TE gap above band 1 of a hexagonal photonic crystal of round holes, with plane group p3m1

Light in the plane of an infinite crystal obeys −∇·(∇H/ε) = (2πν)² H, for the field perpendicular to the plane, where ν is 1 over the vacuum wavelength. The cell is spanned by two unit vectors 120° apart. With centres in fractional coordinates, ε = 1 in discs of radius 0.19 centred at (0.2, 0.4), (0.2, 0.8) and (0.6, 0.8); and ε = 12 elsewhere. Bound max ν₁(k) and min ν₂(k) over the Brillouin zone.

Bounds, including that on |k|, are rounded outwards (lower ones down, upper ones up). So are the percentages that bound gap/midgap, which come from the printed bounds on ν.

Wave vectors are listed in the reciprocal basis, so exp(2πi G·r) is periodic for integers G = (h, j), and |G|² = (4/3)[h² + hj + j²]. The discs fill f = 3×π×0.19²/(√3/2) ≈ 0.3929 of the cell. So 1/ε has mean 0.4435 and Fourier coefficients (11/12) × f F S, where F = 2J₁(x)/x at x = 2π|G| × radius, and S is the mean of exp(−2πi G·r) over the centres. These are the first few, with each entry calculated from unrounded values:

G | G² | x | F | S | coefficient
(1, 0) | 4/3 | 1.38 | 0.781 | −0.064 − 0.438i | −0.0179 − 0.1232i
(1, 1) | 4 | 2.39 | 0.438 | −0.206 | −0.0325
(2, 0) | 16/3 | 2.76 | 0.307 | −0.436 − 0.709i | −0.0483 − 0.0785i
(2, 1) | 28/3 | 3.65 | 0.042 | 0.539 | 0.0081
(3, 0) | 12 | 4.14 | −0.056 | −0.436 + 0.709i | 0.0088 − 0.0143i
(2, 2) | 16 | 4.78 | −0.123 | 0.539 | −0.0239
(3, 1) | 52/3 | 4.97 | −0.130 | −0.206 | 0.0097

Write [g] for a function's matrix in the kept plane waves. Ritz's method, with [1/ε], gives upper bounds. By Cauchy–Schwarz, multiplication by a positive g is at least the operator that is [1/g]⁻¹ on those waves and 0 on the rest. Apply that to g = 1/ε − 1/c, with a constant c > 12. The omitted waves then decouple and see ε = c. So replacing [1/ε] by 1/c + [1/g]⁻¹ gives lower bounds, so long as each omitted wave has |k + G|² ≥ cν².

For example, at k = (1/2, 0) keep the two waves with |k + G|² = 1/3, the next having 1. The better standing wave puts 0.3929 − 0.1358 of its squared gradient in the discs, so its Ritz value is ν² ≈ (1/3)×(0.2571/1 + 0.7429/12), and ν₁ ≤ 0.327. For ν = 0.182, c ≈ 30.19, and the replacement's smaller eigenvalue is 1/c + 1/(0.2571×1.0343 + 0.7429×19.916) ≈ 0.09952, at least ν²/|k|² ≈ 0.09937. So ν₁ ≥ 0.182 there.

Symmetry and time reversal leave 1/12 of the zone, a triangle with corners Γ = (0, 0), M = (1/2, 0) and K = (1/3, 1/3). There |k| ≤ 0.6667, so c = (least omitted |G| − 0.6667)²/0.4², rounded down, serves up to ν = 0.4. The usual inverse rule, [ε]⁻¹, is the limit c → ∞, which has no such guarantee. Where a coarse search puts the edges:

waves | next G² | c | ν₁ at K | ν₂ at M | ν₂ by the inverse rule | time
19 | 28/3 | 35.6 | [0.222, 0.287] | [0.251, 0.347] | 0.264 | 8 ms
61 | 76/3 | 119 | [0.228, 0.245] | [0.274, 0.323] | 0.276 | 17 ms
199 | 76 | 405 | [0.2295, 0.2380] | [0.279, 0.310] | 0.280 | 0.2 s
595 | 676/3 | 1286 | [0.2298, 0.2344] | [0.280, 0.303] | 0.281 | 3.0 s

With 595 waves, the symmetry points and corners have:

k | vacuum ν² | ν₁ | ν₂
Γ | 0, 4/3 (×6) | [0.000, 0.001] | [0.376, 0.384]
M | 1/3 (×2) | [0.204, 0.210] | [0.280, 0.303]
K | 4/9 (×3) | [0.229, 0.235] | [0.290, 0.304]

The quadratic form is convex in k. So on a triangle, the top Ritz value in the centre's lowest state is greatest at a corner, and bounds ν₁ from above. Five triangles give ν₁ ≤ 0.280:

corners | its ν there
Γ, (1/4, 0), (1/6, 1/6) | 0.103, 0.138, 0.163
(1/6, 1/6), (1/3, 1/12), (1/4, 1/4) | 0.156, 0.192, 0.214
(1/4, 0), M, (1/6, 1/6) | 0.142, 0.261, 0.167
(1/4, 1/4), (1/3, 1/12), K | 0.210, 0.210, 0.270
(1/3, 1/12), M, K | 0.208, 0.233, 0.280

For ν₂, take the lower-bound form, replace it by its tangent in k at the centre, and add a large penalty, of rank one, on its own lowest state there. The least eigenvalue is then at most ν₂², and concave in k, so it's least at a corner. Five triangles give ν₂ ≥ 0.254:

corners | its ν there
Γ, (1/4, 0), (1/6, 1/6) | 0.365, 0.341, 0.333
(1/6, 1/6), (1/3, 1/12), K | 0.334, 0.304, 0.254
(1/4, 0), (1/3, 1/12), (1/6, 1/6) | 0.343, 0.303, 0.338
(1/4, 0), M, (1/3, 1/12) | 0.337, 0.254, 0.307
(1/3, 1/12), M, K | 0.298, 0.268, 0.265

Now bisect the worst cell repeatedly, each half keeping its parent's bound if that is better.

triangles | max ν₁ ≤ | min ν₂ ≥ | gap/midgap ≥ | time
1 + 1 | 0.318 | 0.205 | not proved | 1.8 s
5 + 5 | 0.280 | 0.254 | not proved | 12 s
20 + 20 | 0.236 | 0.279 | 16.6% | 49 s
20 + 80 | 0.236 | 0.280 | 17.0% | 170 s

So 0.236 < ν < 0.280 has no TE mode. Conversely ν₁ ≥ 0.2298 at K and ν₂ ≤ 0.303 at M, which encloses both edges and limits the ratio to 27.5%. Before rounding, the cutoff's uncertainty in those two levels makes up nearly all of the enclosures' combined width. Those two Ritz states hold 93% and 70% of their electric energy where ε = 12.

TM modes fill this gap: band 2 runs from below 0.22 at M to above 0.352 at Γ.

With 301 waves and other sizes:

radius | max ν₁ | min ν₂
0.16 | [0.217, 0.222] | [0.234, 0.250]
0.18 | [0.224, 0.231] | [0.261, 0.289]
0.2 | [0.235, 0.243] | [0.303, 0.322]

Raising ε anywhere lowers every frequency, so 0.243 < ν < 0.261 stays free of TE modes even if each radius errs independently by up to 0.01.